How much charge puts NB¹¹⁺'s 1sσ level at −50?

An electron in ℝ³ has H = −½Δ − λ(7/r_A + 5/r_B) in atomic units, with A and B fixed 0.3 apart. 1sσ is the lowest level with axial angular momentum 0. We enclose the coupling λ at which its energy is −50.

Bounds are rounded outwards (lower ones down, upper ones up), and the denominator ⟨P·WP⟩ is rounded down. Gaps come from the printed bounds.

Put ξ = (r_A+r_B)/0.3, η = (r_B−r_A)/0.3 and ψ = e^(−1.5ξ)P(ξ,η). Times 2r_Ar_B, the equation becomes LP = λWP, with W = 3.6ξ + 0.6η ≥ 3 and
LP = −(ξ²−1)(P_ξξ − 3P_ξ) − 2ξ(P_ξ − 1.5P) − (1−η²)(P_ηη − 2.25P) + 2ηP_η.
L is symmetric for the weight e^(−3ξ), under which ξ and η are independent, with ⟨ξ⟩ = 4/3, ⟨ξ²⟩ = 17/9, ⟨ξ³⟩ = 26/9, ⟨ξ⁴⟩ = 131/27, ⟨η²⟩ = 1/3, ⟨η⁴⟩ = 1/5, ⟨η⁶⟩ = 1/7 and ⟨η⁸⟩ = 1/9.

λ is the lowest eigenvalue of this problem, and Temple's bound needs a floor ρ under the second. The values of 1/λ are the eigenvalues of the attraction relative to −½Δ + 50. For one charge Z they are (1/10)Z times 1 (once), 1/2, 1/3, …, from hydrogen's levels at m = 0. By Weyl's inequality, the sum's second is at most A's second plus B's first. So 1/λ₂ ≤ (7/10)(1/2) + (1/2)(1), and ρ = 20/17 will do. Adding the two top ones already gives λ ≥ 5/6.

L acts as
L(1) = 2.25 + 3ξ − 2.25η²,
L(η) = 4.25η + 3ξη − 2.25η³,
L(η²) = −2 + 8.25η² + 3ξη² − 2.25η⁴,
L(ξ) = −3 + 0.25ξ + 6ξ² − 2.25ξη²,
so P = 6 + ξ + 3η + 3η² has LP = 4.5 + 18.25ξ + 12.75η + 6ξ² + 9ξη + 11.25η² + 6.75ξη² − 6.75η³ − 6.75η⁴ and WP = 21.6ξ + 3.6η + 3.6ξ² + 11.4ξη + 1.8η² + 10.8ξη² + 1.8η³.
Then ⟨P·LP⟩/⟨P·WP⟩ ≈ 408.779/370.000, the mean, is between 1.1048 and 1.1049, so λ ≤ 1.1049. The residual f = LP − 1.1WP is
4.5 − 5.51ξ + 8.79η + 2.04ξ² − 3.54ξη + 9.27η² − 5.13ξη² − 8.73η³ − 6.75η⁴.
Averaged over η, f² is about 46.229 − 101.67ξ + 84.104ξ² − 29.458ξ³ + 4.1616ξ⁴, and its exact coefficients give ⟨f²⟩ ≤ 4.63. The variance is at most ⟨f²/W⟩/⟨P·WP⟩, and W ≥ 3 puts that under 4.63/(3×370.000) ≤ 0.00418. Temple's bound, mean − variance/(ρ − mean), is λ ≥ 1.1048 − 0.00418/(20/17 − 1.1049) ≥ 1.046.

Goerisch's device recovers what W ≥ 3 wastes: for any polynomial w, ⟨f²/W⟩ ≤ 2⟨fw⟩ − ⟨Ww²⟩ + ⟨(f−Ww)²⟩/3. From 1.55 at w = 0, the best w of degrees (0,1) in ξ and η gives 1.36 (λ ≥ 1.0534), (1,2) gives 1.10 (λ ≥ 1.0632), (1,4) gives 0.877 (λ ≥ 1.0716), (2,6) gives 0.838 (λ ≥ 1.0731) and (4,8) gives 0.831 (λ ≥ 1.0734).

At w = 0, dropping any term but the 6 from 6 + ξ + 3η + 3η² leaves [0.85, 1.13] without 3η, [0.43, 1.13] without 3η² and [0.96, 1.11] without ξ.

Lehmann's method maximizes Temple's bound over all P of given degrees in ξ and η, still with ρ = 20/17. The small w has the same degrees as P, and the large w, which the gap refers to, one more in ξ and two more in η. Each row raises whichever degree turns out to help more.
degrees | λ ≥ (small w) | λ ≥ (large w) | λ ≤ | gap/λ | time
(0,0) | none | 0.107 | 1.146 | 94% | 2 ms
(0,1) | 0.272 | 0.573 | 1.125 | 50% | 3 ms
(0,2) | 0.982 | 1.029 | 1.106 | 7.0% | 4 ms
(1,2) | 1.069 | 1.080 | 1.104 | 2.2% | 10 ms
(1,3) | 1.0947 | 1.0975 | 1.1024 | 0.44% | 20 ms
(1,4) | 1.0998 | 1.1008 | 1.1024 | 0.15% | 30 ms
(2,4) | 1.10199 | 1.10210 | 1.10227 | 0.015% | 50 ms
(3,4) | 1.102142 | 1.102187 | 1.102266 | 0.0072% | 0.1 s
(3,5) | 1.102243 | 1.102251 | 1.102265 | 0.0013% | 0.1 s

By scaling, charges 7 and 5 at the distance 0.3λ have the energy (−50)/λ². By the virial theorem, distance times energy falls as they part, so NB¹¹⁺ at 0.3 has 1sσ above (−50)/1.102251 ≥ −45.37.